Thermal magnetization of the spin-½ transverse-field Ising ferromagnet on the diamond lattice at T = 6

The infinite diamond lattice has sites A and B in each cell (x,y,z). The bonds are A–B, A–B(−1,0,0), A–B(0,−1,0), A–B(0,0,−1) and their translates, where a bare letter means cell 0. Each site has Pauli matrices X, Y, Z, and H is the sum of −XᵢXⱼ over bonds and −2 Zᵢ over sites. Bound ⟨Z₁⟩, where spin 1 is on A, in any equilibrium state at temperature T = 6 that has all of H's symmetries.

Bounds are rounded outwards (lower ones down, upper ones up), unless marked "about". Gaps come from the printed numbers.

In equilibrium no local operator a can lower the free energy, which gives the energy–entropy balance ⟨a†[H,a]⟩/T ≥ ⟨a†a⟩ ln(⟨a†a⟩/⟨aa†⟩). The right side is convex, and so at least its tangent (1 + t)⟨a†a⟩ − c⟨aa†⟩ whenever c ≥ eᵗ.

Number the nearby sites 2 = B, 3 = B(−1,0,0), 4 = B(0,−1,0), 5 = B(0,0,−1), 6 = A(1,0,0), 7 = A(0,1,0), 8 = A(0,0,1). Then [H, X₁] = −4iY₁ and [H, Z₁] = 2iY₁X₂ + 2iY₁X₃ + 2iY₁X₄ + 2iY₁X₅, and so on. Symmetry, with complex conjugation, reduces the averages needed below to m₁ = ⟨Z₁⟩, m₂ = ⟨X₁X₂⟩, m₃ = ⟨Y₁Y₂⟩, m₄ = ⟨Z₁Z₂⟩, m₅ = ⟨X₂X₃⟩ and m₆ = ⟨Z₁X₂X₃⟩. Each inequality is scaled to whole numbers.

For a lower bound:
a = X₁X₂ + Y₁Y₂ + Z₁Z₂ has ⟨a†a⟩ = 3 − 2m₂ − 2m₃ − 2m₄, ⟨aa†⟩ = 3 − 2m₂ − 2m₃ − 2m₄ and ⟨a†[H,a]⟩ = 24m₂ − 24m₅, and with t = 0, c = 1 gives m₂ − m₅ ≥ 0.
a = X₂ + iY₂ + X₁Z₂ has ⟨a†a⟩ = 3 − 2m₁ + 2m₂, ⟨aa†⟩ = 3 + 2m₁ − 2m₂ and ⟨a†[H,a]⟩ = −4 + 10m₁ + 12m₂ − 4m₃ + 12m₅ − 6m₆, and with t = 1/4, c = 9/7 gives −47 + 566m₁ − 258m₂ − 56m₃ + 168m₅ − 84m₆ ≥ 0.
a = X₂ + iY₂ + X₁ + iY₁ has ⟨a†a⟩ = 4 − 4m₁ + 2m₂ + 2m₃, ⟨aa†⟩ = 4 + 4m₁ + 2m₂ + 2m₃ and ⟨a†[H,a]⟩ = −16 + 20m₁ + 8m₂ − 8m₃ − 4m₄ + 12m₆, and with t = −1/4, c = 11/14 gives −106 + 398m₁ + 59m₂ − 53m₃ − 28m₄ + 84m₆ ≥ 0.
a = X₂ + iY₂ − X₁ − iY₁ has ⟨a†a⟩ = 4 − 4m₁ − 2m₂ − 2m₃, ⟨aa†⟩ = 4 + 4m₁ − 2m₂ − 2m₃ and ⟨a†[H,a]⟩ = −16 + 12m₁ + 24m₂ + 8m₃ + 4m₄ − 12m₆, and with t = −1/4, c = 11/14 gives −106 + 342m₁ + 165m₂ + 53m₃ + 28m₄ − 84m₆ ≥ 0.
Stationarity, ⟨[H, X₁Y₂]⟩ = 0, gives m₁ − 2m₂ + 2m₃ + 3m₆ = 0.
Added with weights 484, 3, 2, 2, 81, these make −565 + 3259m₁ − 4m₂ − 6m₃ + 20m₅ − 9m₆ ≥ 0. As no m exceeds 1 in size, m₁ ≥ 526/3259, about 0.161.

For an upper bound:
a = X₂ − iY₂ has ⟨a†a⟩ = 2 + 2m₁, ⟨aa†⟩ = 2 − 2m₁ and ⟨a†[H,a]⟩ = 8 + 8m₁ + 8m₂, and with t = 1, c = 11/4 gives 17 − 49m₁ + 8m₂ ≥ 0.
a = X₂ − iY₂ − X₁Z₂ has ⟨a†a⟩ = 3 + 2m₁ + 2m₂, ⟨aa†⟩ = 3 − 2m₁ − 2m₂ and ⟨a†[H,a]⟩ = 12 + 14m₁ + 20m₂ + 4m₃ + 12m₅ + 6m₆, and with t = 1, c = 11/4 gives 51 − 86m₁ − 74m₂ + 8m₃ + 24m₅ + 12m₆ ≥ 0.
Added with weights 9, 1, these make 204 − 527m₁ − 2m₂ + 8m₃ + 24m₅ + 12m₆ ≥ 0. As no m exceeds 1 in size, m₁ ≤ 250/527, about 0.474.

Imposing this for every a on k connected sites, at 12 equally spaced t up to ±1.1, with stationarity and positive density matrices on k + 1 sites, is a semidefinite program. Gaps are relative to the last interval's midpoint, 0.305.
k | shapes of k sites | unknown averages | m₁ ≥ | m₁ ≤ | gap | time
1 | 1 | 4 | 0.153 | 0.459 | 100% | 0.05 s
2 | 1 | 12 | 0.244 | 0.355 | 36% | 0.09 s
3 | 1 | 74 | 0.262 | 0.348 | 28% | 0.7 s

At k = 3, the range is [−0.956, 0.956] without the balance inequalities, [0.262, 0.690] with only the negative t, [0.209, 0.348] with only the positive t, and [0.260, 0.349] with four t up to ±0.9. Leaving out stationarity gives [0.255, 0.352]. At other temperatures, with the t spaced to suit, it is [0.080, 0.086] at T = 24, [0.152, 0.174] at T = 12, [0.377, 0.613] at T = 3 and [0.441, 0.863] at T = 3/2.